Bounds on the lowest ²E′ and ⁴A₂′ levels of three electrons on three charges 5/4 (equilateral triangle, R = 2.5 bohr)

Three electrons move in the continuum around fixed point charges: X(1), X(2) and X(3) form an equilateral triangle of side R, where R = 2.5. In atomic units Ĥ = h₁ + h₂ + h₃ + 1/r₁₂ + 1/r₁₃ + 1/r₂₃, with h = −∇²/2 − (5/4)/r_X(1) − (5/4)/r_X(2) − (5/4)/r_X(3). Energies omit the Coulomb energy among the centres, 3·(25/16)/2.5 = 1.875. The point group is D3h, with X(1) at (1.44, 0, 0), X(2) at (−0.72, 1.25, 0) and X(3) at (−0.72, −1.25, 0). In each of the sectors ²E′ (transforming like x) and ⁴A₂′ (transforming like y(3x² − y²)), the levels are E₀ ≤ E₁ ≤ …, with each multiplet counted once. Enclose E₀.

Bounds are rounded outwards (lower ones and ρ down, upper ones up). Percentage gaps come from the printed numbers.

The simplest bound unites the centres. With the hydrogen-like g_A = −∇²/2 − 3.75/r_A, h = (1/3)g_X(1) + (1/3)g_X(2) + (1/3)g_X(3), so dropping the repulsion and filling each g's shells gives at least −15.8203125 for doublets (1s² 2s) and −10.546875 for quartets (1s 2s 2p). The states of h below −0.37 are counted by the eigenvalues above 1 of its Birman–Schwinger kernel. Expanding that in 1518 Sturmians, with a bound on the rest, shows that eigenvalue number 29 is at most 0.958, so there are only 28: 6×a₁′ + 6×e′ + 3×a₂″ + 3×e″ + a₂′. Gaussian orbitals |i⟩ approximate those, and a₂″ + 3×a₁′ + a₂′ + 2×e′ + e″ more allow for correlation. Bounds on their residuals prove h ≥ Σ eᵢ|i⟩⟨i| − 0.37(1 − P), where P projects on all 39. These are the main ones used below, with their radius about the centre of charge and their e:

orbital | √⟨r²⟩ | e
1a₁′ | 1.58 | −2.0149
1e′ | 1.91 | −1.5885
1a₂″ | 2.44 | −1.0663
2a₁′ | 3.37 | −0.8681
2e′ | 3.0 | −0.8357
1e″ | 3.4 | −0.7047
3e′ | 4.3 | −0.6694
4e′ | 5.9 | −0.4562

Without repulsion a configuration has its bare energy, the sum of its e. Bazley's projection restores part of the repulsion: by Cauchy–Schwarz, 1/r₁₂ is at least the operator that is (Q r₁₂ Q)⁻¹ on a set Q of orbital pairs and 0 elsewhere. One use of it is to split Ĥ into pairs, as half the sum of hᵢ + hⱼ + 2/rᵢⱼ. Each term is then above −2.837 (³E′) as a triplet and −3.043 (¹A₁′) as a singlet. That gives (3/4)(−2.837 − 3.043) ≥ −4.410 for doublets, which have on average 3/2 pairs of each kind, and (3/2)(−2.837) ≥ −4.256 for quartets, whose three pairs are all triplets. With the three projected repulsions kept together, a state with an electron outside P is only known to lie above the other two electrons' bound plus that electron's −0.37. That is a ceiling on the bounds, at −3.492 − 0.37 = −3.862 for doublets and −3.208 − 0.37 = −3.578 for quartets. With all pairs in Q, the sectors with the lowest bounds are:

sector | lowest configuration | bare | configurations | E₀ ≥
²E′ | (1a₁′)² 1e′ | −2.0149 − 2.0149 − 1.5885 = −5.6183 | 3480 | −4.224
²A₁′ | 1a₁′ (1e′)² | −2.0149 − 1.5885 − 1.5885 = −5.1919 | 1852 | ceiling
²A₂′ | 1a₁′ (1e′)² | −2.0149 − 1.5885 − 1.5885 = −5.1919 | 1628 | ceiling
²A₂″ | (1a₁′)² 1a₂″ | −2.0149 − 2.0149 − 1.0663 = −5.0961 | 1660 | ceiling
²E″ | (1a₁′)² 1e″ | −2.0149 − 2.0149 − 0.7047 = −4.7345 | 3108 | ceiling
⁴A₂′ | 1a₁′ (1e′)² | −2.0149 − 1.5885 − 1.5885 = −5.1919 | 798 | −4.038
⁴E″ | 1a₁′ 1e′ 1a₂″ | −2.0149 − 1.5885 − 1.0663 = −4.6697 | 1476 | ceiling
⁴E′ | 1a₁′ 1e′ 2a₁′ | −2.0149 − 1.5885 − 0.8681 = −4.4715 | 1566 | ceiling
⁴A₁′ | 1a₁′ 1e′ 2e′ | −2.0149 − 1.5885 − 0.8357 = −4.4391 | 777 | ceiling
⁴A₂″ | 1a₁′ 1e′ 1e″ | −2.0149 − 1.5885 − 0.7047 = −4.3081 | 756 | ceiling

The next bare energies in ²E′ are 1a₁′ (1e′)² at −5.1919, (1a₁′)² 2e′ at −4.8655 and (1e′)³ at −4.7655. The next bare energies in ⁴A₂′ are 1a₁′ 1e′ 2e′ at −4.4391, 1a₁′ 1e′ 3e′ at −4.2728 and 1a₁′ 1e′ 4e′ at −4.0596. With Q limited to pairs of the lowest orbitals (54 s in all), the ceiling and the first two levels' bounds are:

orbitals | ²E′ ceiling | E₀ ≥ | E₁ ≥ | ⁴A₂′ ceiling | E₀ ≥ | E₁ ≥
3 | −3.896 | −4.361 | −4.290 | −3.605 | −4.097 | −4.070
4 | −3.894 | −4.359 | −4.288 | −3.605 | −4.097 | −4.070
5 | −3.883 | −4.349 | −4.279 | −3.598 | −4.090 | −4.064
8 | −3.882 | −4.269 | −4.182 | −3.594 | −4.077 | −3.894
13 | −3.880 | −4.261 | −3.966 | −3.591 | −4.069 | −3.678
18 | −3.877 | −4.256 | −3.932 | −3.589 | −4.064 | −3.644
28 | −3.876 | −4.253 | −3.879 | −3.588 | −4.062 | ceiling
33 | −3.867 | −4.238 | ceiling | −3.582 | −4.048 | ceiling
39 | −3.862 | −4.224 | ceiling | −3.578 | −4.038 | ceiling

For a normalized ψ of K symmetrized correlated Gaussians, λ = ⟨Ĥ⟩ is an upper bound and r = (Ĥ − λ)ψ is the residual. If λ < ρ ≤ E₁, then (Ĥ − E₀)(Ĥ − ρ) ≥ 0, which gives Temple's E₀ ≥ λ − ‖r‖²/(ρ − λ). Even with half its kinetic energy, h is certified to stay above −2.9. So with T the electrons' kinetic energy and any s > 0, Ĥ + c ≥ (T + s)/2 for c = 8.7 + s/2. Dividing the product by Ĥ + c discounts the residual's short wavelengths, and gives the weighted bound E₀ ≥ λ − μ(ρ + c)/(ρ − λ) for a certified μ ≥ 2⟨r|(T + s)⁻¹|r⟩. Both norms are rounded up far enough to cover the rounding of λ.

²E′ has ρ = −3.862, s = 2 and c = 9.7:

K | λ | ‖r‖² | μ | Temple's bound | weighted bound | seconds
2 | −4.071 | 1.79 | 0.159 | −12.64 | −8.513 | 0.2
4 | −4.141 | 1.58 | 0.0857 | −9.81 | −5.935 | 0.4
8 | −4.175 | 1.24 | 0.0428 | −8.14 | −4.974 | 1.1
16 | −4.192 | 0.869 | 0.0166 | −6.83 | −4.486 | 2.7
32 | −4.1983 | 0.460 | 0.00543 | −5.57 | −4.2926 | 9.0
64 | −4.2005 | 0.266 | 0.00158 | −4.987 | −4.2278 | 37
128 | −4.20111 | 0.130 | 0.000378 | −4.585 | −4.20762 | 130

In the last row ρ − λ = 0.33911, so the weighted bound subtracts 0.000378·5.838/0.33911 ≤ 0.00651.

⁴A₂′ has ρ = −3.578, s = 2 and c = 9.7:

K | λ | ‖r‖² | μ | Temple's bound | weighted bound | seconds
2 | −3.980 | 2.08 | 0.0856 | −9.16 | −5.284 | 0.1
4 | −4.010 | 1.34 | 0.0312 | −7.12 | −4.453 | 0.3
8 | −4.023 | 0.861 | 0.0101 | −5.96 | −4.162 | 0.8
16 | −4.0268 | 0.459 | 0.00297 | −5.05 | −4.0674 | 2.5
32 | −4.02806 | 0.210 | 0.000549 | −4.495 | −4.03553 | 10
64 | −4.02827 | 0.121 | 0.000127 | −4.297 | −4.03000 | 31
128 | −4.028317 | 0.0560 | 2.39×10⁻⁵ | −4.153 | −4.028642 | 150

In the last row ρ − λ = 0.450317, so the weighted bound subtracts 2.39×10⁻⁵·6.122/0.450317 ≤ 0.000325.

Here are the lower bounds together. In brackets is each one's gap to the best upper bound, relative to the ionization energy (the ion's ground energy, from a separate trial function, less this level's upper bound: −3.481 + 4.201 = 0.720 for ²E′) and the mean electron repulsion (1.100 for ⁴A₂′).

method | ²E′ | ⁴A₂′
united centres | −15.821 (1614%) | −10.547 (593%)
bare | −5.6183 (197%) | −5.1919 (106%)
pairs | −4.410 (29%) | −4.256 (21%)
Bazley, 39 orbitals | −4.224 (3.2%) | −4.038 (0.88%)
Temple | −4.585 (53%) | −4.153 (11%)
weighted | −4.20762 (0.90%) | −4.028642 (0.030%)
E₀ ∈ | [−4.20762, −4.20111] | [−4.028642, −4.028317]

⁴A₂′ − ²E′ is in [0.172468, 0.179303], and the first row whose bound on ⁴A₂′ proves that order is "Bazley, 39 orbitals". Adding 1.875 for the centres puts ²E′ above −2.333, at least 0.010 above separated centres with one 1s electron on a charge 5/4, one 1s electron on another charge 5/4 and one 1s electron on another charge 5/4 (−25/32 − 25/32 − 25/32 = −2.34375). Adding 1.875 for the centres puts ⁴A₂′ above −2.154, at least 0.189 above separated centres with one 1s electron on a charge 5/4, one 1s electron on another charge 5/4 and one 1s electron on another charge 5/4. The lowest doublet is ²E′, as the same methods give at least −3.862 in every other sector. The lowest quartet is ⁴A₂′, as the same methods give at least −3.578 in every other sector. The last trial functions have these means, which are not bounds (Σ runs over the electrons or their pairs, and equivalent centres are averaged):

state | kinetic energy | r₁₂ | Σ1/rᵢⱼ | Σ1/r_X(1)
²E′ | 2.264 | 2.84 | 1.246 | 2.056
⁴A₂′ | 2.709 | 3.04 | 1.100 | 2.090